A wire network of five cells at flux 1/2 per square

· · · 1 ·
2 2 2 2 3
2 4 4 · ·
5 4 4 · ·

Equal digits mark the unit squares of one cell, and thin wires follow the cells' outlines. With f = 1/2 flux quanta per square, bound the lowest eigenvalue λ of (−i d/ds − a)², where a is the vector potential along a wire and junctions are Kirchhoff. In a superconductor, λ sets the Little–Parks shift of Tc.

Bounds are rounded outwards (lower ones down, upper ones up). Percentages come from the printed bounds.

From the picture's lower left corner, the junctions are at A(3, 3), B(4, 3), C(3, 2), D(4, 2), E(0, 1), F(1, 1), G(1, 0). A ring of length P whose flux is δ from an integer costs at least (2πδ/P)². Share out each wire's kinetic energy among rings:

cells enclosed | wires | P | flux | level | share | share×level ≥
1 | AB AB′ | 4 | 1/2 | π²/16 | 1/6 | 0.1028
2 | AB AE BD CD CF EF | 12 | 5/2 | π²/144 | 1/2 | 0.0342
3 | BD BD′ | 4 | 1/2 | π²/16 | 1/6 | 0.1028
5 | EF EG FG | 4 | 1/2 | π²/16 | 1/6 | 0.1028
4, 5 | CF CG EF EG | 10 | 5/2 | π²/100 | 1/3 | 0.0328
1, 2, 4, 5 | AB′ AE BD CD CG EG | 16 | 11/2 | π²/256 | 1/6 | 0.0064
2, 3, 4, 5 | AB AE BD′ CD CG EG | 16 | 11/2 | π²/256 | 1/3 | 0.0128

No wire's shares may exceed 1 in all, and each wire collects share×level from every ring through it. The phase θ is for later.

wire | cells beside it | ℓ | θ = 2πf∫x dy | share used | cost per probability
AB | 1, 2 | 1 | 0 | 1 | 0.1028 + 0.0342 + 0.0128 = 0.1498
AB′ | 1 | 3 | −π | 1/3 | 0.1028 + 0.0064 = 0.1092
AE | 2 | 5 | 0 | 1 | 0.0342 + 0.0064 + 0.0128 = 0.0534
BD | 2, 3 | 1 | −4π | 5/6 | 0.0342 + 0.1028 + 0.0064 = 0.1434
BD′ | 3 | 3 | −5π | 1/2 | 0.1028 + 0.0128 = 0.1156
CD | 2 | 1 | 0 | 1 | 0.0342 + 0.0064 + 0.0128 = 0.0534
CF | 2, 4 | 3 | −π | 5/6 | 0.0342 + 0.0328 = 0.0670
CG | 4 | 4 | −6π | 5/6 | 0.0328 + 0.0064 + 0.0128 = 0.0520
EF | 2, 5 | 1 | 0 | 1 | 0.0342 + 0.1028 + 0.0328 = 0.1698
EG | 5 | 2 | 0 | 1 | 0.1028 + 0.0328 + 0.0064 + 0.0128 = 0.1548
FG | 4, 5 | 1 | −π | 1/6 | 0.1028

The cheapest wire bounds the whole, so λ ≥ 0.0520, set by CG. From above, London's trial state has constant modulus. If its phase winds (0, 3, 0, 2, 0) times around the cells, its loop currents 2πj obey Kirchhoff's equations, with lengths as resistances and winding − flux as the source:

4j₁ − j₂ = −1/2
−j₁ + 12j₂ − j₃ − 3j₄ − j₅ = 3 − 5/2
−j₂ + 4j₃ = −1/2
−3j₂ + 8j₄ − j₅ = 2 − 2
−j₂ − j₄ + 4j₅ = −1/2

Thus j ≈ (−0.1232, 0.0073, −0.1232, −0.0131, −0.1264), and Σj×(right side) ≈ 0.19005. Times 4π², over the total length 25, this gives λ ≤ 0.3002. The windings (0, 2, 1, 2, 1) give the next-lowest value, 0.3159.

Solving on each wire gives an exact count. The levels below k² number Σ⌊kℓ/π⌋ plus the negative pivots of the Hermitian matrix with diagonal Σ cot kℓ and off-diagonals −Σexp(iθ)/sin kℓ.

Here every kℓ is below π, so only the pivots count.

k | pivots, A to G | count
0.3897 | 2.46, 4.75, 2.87, 2.38, 2.46, 1.85, 0.0022 | 0
0.3898 | 2.46, 4.75, 2.87, 2.38, 2.46, 1.84, −0.0019 | 1

The count gives 0.151866 ≤ λ ≤ 0.151945. The rings reach 34% of that upper bound, and London's exceeds it by 98%.

The three methods at this and other fields:

flux f | rings' bound, best shares | λ | London's bound | windings
1/20 | 0.0185 | 0.0330 to 0.0331 | 0.0349 | (0, 0, 0, 0, 0)
1/10 | 0.0243 | 0.0467 to 0.0468 | 0.0584 | (0, 1, 0, 0, 0)
1/5 | 0.0217 | 0.0489 to 0.0490 | 0.0532 | (0, 1, 0, 1, 0)
3/10 | 0.0445 | 0.108 to 0.109 | 0.127 | (0, 2, 0, 1, 0)
2/5 | 0.0322 | 0.147 to 0.148 | 0.213 | (0, 2, 0, 2, 0)
1/2 | 0.0546 | 0.151866 to 0.151945 | 0.301 | (0, 3, 0, 2, 0)